Low levels of the Deutsch potential, bounded by tangent power laws

In the continuum in three dimensions, H = −½∇² + V(r) in atomic units, with V(r) = −(1 − e^(−0.02r))/r. A level (n,ℓ) has n radial nodes and angular momentum ℓ. Bound (0,0), (0,1), (1,0), (0,2), (1,1), (0,3), (2,0), (0,4) and (2,1), with errors relative to each level's binding energy.

Bounds are rounded outwards (lower ones down, upper ones up). Errors and gaps come from the printed numbers.

Here V′ = 1/r² − 0.02(50 + r)e^(−0.02r)/r² is positive, and V″ = (2/r³ + 0.04/r² + 0.0004/r)e^(−0.02r) − 2/r³. If V is a convex function of h(r), each tangent c + a h lies below V and bounds every level from below, by min–max. Concavity gives upper bounds. Any contact radius t is valid. The tables round the best t, and give the tangent's a and c, the level in the potential a h, and the bound that results. Errors are measured from the middle of the node count's intervals, in the last table.

For h = −1/r, rV″ + 2V′ = 0.0004e^(−0.02r) is positive, so V is convex in h. Then a = 1 + (−1 − 0.02t)e^(−0.02t) and c = −0.02e^(−0.02t). The Coulomb levels give E ≥ c − 0.5a²/N², with N = n + ℓ + 1. This is best where t³V′ = t + (−t − 0.02t²)e^(−0.02t) equals N².
level | N | t | a | c | level of a h | lower | error
(0,0) | 1 | 18.5 | 0.053694 | −0.013815 | −0.001442 | −0.01526 | 6.4%
(0,1) | 2 | 31 | 0.12853 | −0.010759 | −0.002065 | −0.01283 | 5.1%
(1,0) | 2 | 31 | 0.1285 | −0.01076 | −0.00206 | −0.0129 | 17%
(0,2) | 3 | 43 | 0.21292 | −0.008463 | −0.002519 | −0.01099 | 4.4%
(1,1) | 3 | 43 | 0.21292 | −0.008463 | −0.002519 | −0.01099 | 14%
(0,3) | 4 | 54 | 0.29364 | −0.006792 | −0.002695 | −0.00949 | 3.9%
(2,0) | 3 | 43 | 0.21292 | −0.008463 | −0.002519 | −0.01099 | 26%
(0,4) | 5 | 66 | 0.38025 | −0.005343 | −0.002892 | −0.00824 | 3.6%
(2,1) | 4 | 54 | 0.29364 | −0.006792 | −0.002695 | −0.00949 | 23%

For h = r², rV″ − V′ = (3/r² + 0.06/r + 0.0004)e^(−0.02r) − 3/r² is negative, so V is concave in h. Then a = 0.5/t³ − 0.01(50 + t)e^(−0.02t)/t³ and c = (1.5/t + 0.01)e^(−0.02t) − 1.5/t. The oscillator gives E ≤ c + M√(0.5a), with M = 4n + 2ℓ + 3. This is best where t³V′ = t + (−t − 0.02t²)e^(−0.02t) equals 0.25M².
level | M | t | a | c | level of a h | upper | error
(0,0) | 3 | 25 | 2.887×10⁻⁶ | −0.017543 | 0.003604 | −0.01393 | 2.9%
(0,1) | 5 | 37 | 1.6763×10⁻⁶ | −0.016427 | 0.004578 | −0.01184 | 3.0%
(1,0) | 7 | 48 | 1.128×10⁻⁶ | −0.015456 | 0.005257 | −0.01019 | 7.2%
(0,2) | 7 | 48 | 1.128×10⁻⁶ | −0.015456 | 0.005257 | −0.01019 | 3.2%
(1,1) | 9 | 60 | 7.810×10⁻⁷ | −0.014458 | 0.005624 | −0.00883 | 8.1%
(0,3) | 9 | 60 | 7.810×10⁻⁷ | −0.014458 | 0.005624 | −0.00883 | 3.3%
(2,0) | 11 | 72 | 5.6517×10⁻⁷ | −0.013528 | 0.005847 | −0.00768 | 12%
(0,4) | 11 | 72 | 5.6517×10⁻⁷ | −0.013528 | 0.005847 | −0.00768 | 3.5%
(2,1) | 13 | 84 | 4.222×10⁻⁷ | −0.012665 | 0.005973 | −0.00669 | 14%

For h = r, V″ = (2/r³ + 0.04/r² + 0.0004/r)e^(−0.02r) − 2/r³ is negative, so V is concave in h. Then a = 1/t² − 0.02(50 + t)e^(−0.02t)/t² and c = (2/t + 0.02)e^(−0.02t) − 2/t. By scaling, E ≤ c + 0.5ε(2a)^(2/3), where ε is a node-count bound for −∇² + r.
level | ε | t | a | c | level of a h | upper | error
(0,0) | 2.3382 | 23 | 0.00014806 | −0.019437 | 0.005194 | −0.01424 | 0.75%
(0,1) | 3.3613 | 35 | 0.00012719 | −0.018835 | 0.006747 | −0.01208 | 1.1%
(1,0) | 4.088 | 45 | 0.00011235 | −0.018243 | 0.007555 | −0.01068 | 2.7%
(0,2) | 4.2482 | 47 | 0.00010963 | −0.018118 | 0.007724 | −0.01039 | 1.3%
(1,1) | 4.8845 | 56 | 0.00009831 | −0.017536 | 0.008258 | −0.00927 | 3.5%
(0,3) | 5.051 | 58 | 0.00009598 | −0.017403 | 0.008404 | −0.00899 | 1.6%
(2,0) | 5.5206 | 66 | 0.00008729 | −0.016865 | 0.008622 | −0.00824 | 5.5%
(0,4) | 5.7945 | 70 | 0.00008330 | −0.016594 | 0.008772 | −0.00782 | 1.7%
(2,1) | 6.2077 | 77 | 0.00007682 | −0.016118 | 0.008904 | −0.00721 | 6.9%

A validated node count gives the true levels. They are shown with the gap between the best bounds above, the uncertified mean radius, and the local power 1 + rV″/V′ there:
level | E between | envelope gap | ⟨r⟩ | power
(0,0) | −0.014348 and −0.014347 | 7.1% | 23.9 | 0.69
(0,1) | −0.012209 and −0.012208 | 6.1% | 36.1 | 0.55
(1,0) | −0.010980 and −0.010979 | 20% | 46.3 | 0.43
(0,2) | −0.010525 and −0.010524 | 5.7% | 47.7 | 0.42
(1,1) | −0.009611 and −0.009610 | 18% | 57.9 | 0.31
(0,3) | −0.009134 and −0.009133 | 5.5% | 59.4 | 0.29
(2,0) | −0.008723 and −0.008722 | 32% | 68.5 | 0.20
(0,4) | −0.007958 and −0.007957 | 5.3% | 71.3 | 0.17
(2,1) | −0.007741 and −0.007740 | 29% | 80.6 | 0.08

Of the eight steps between these levels in order of energy, the envelopes prove (0,0) < (0,1). Convexity in −1/r itself (Baumgartner–Grosse–Martin) puts (1,0) above (0,1), (1,1) above (0,2) and (2,0) above (1,1), in fact by 0.0012, 0.00091 and 0.00089. Concavity in r² puts (1,0) below (0,2) and (1,1) below (0,3), in fact by 0.00046 and 0.00048.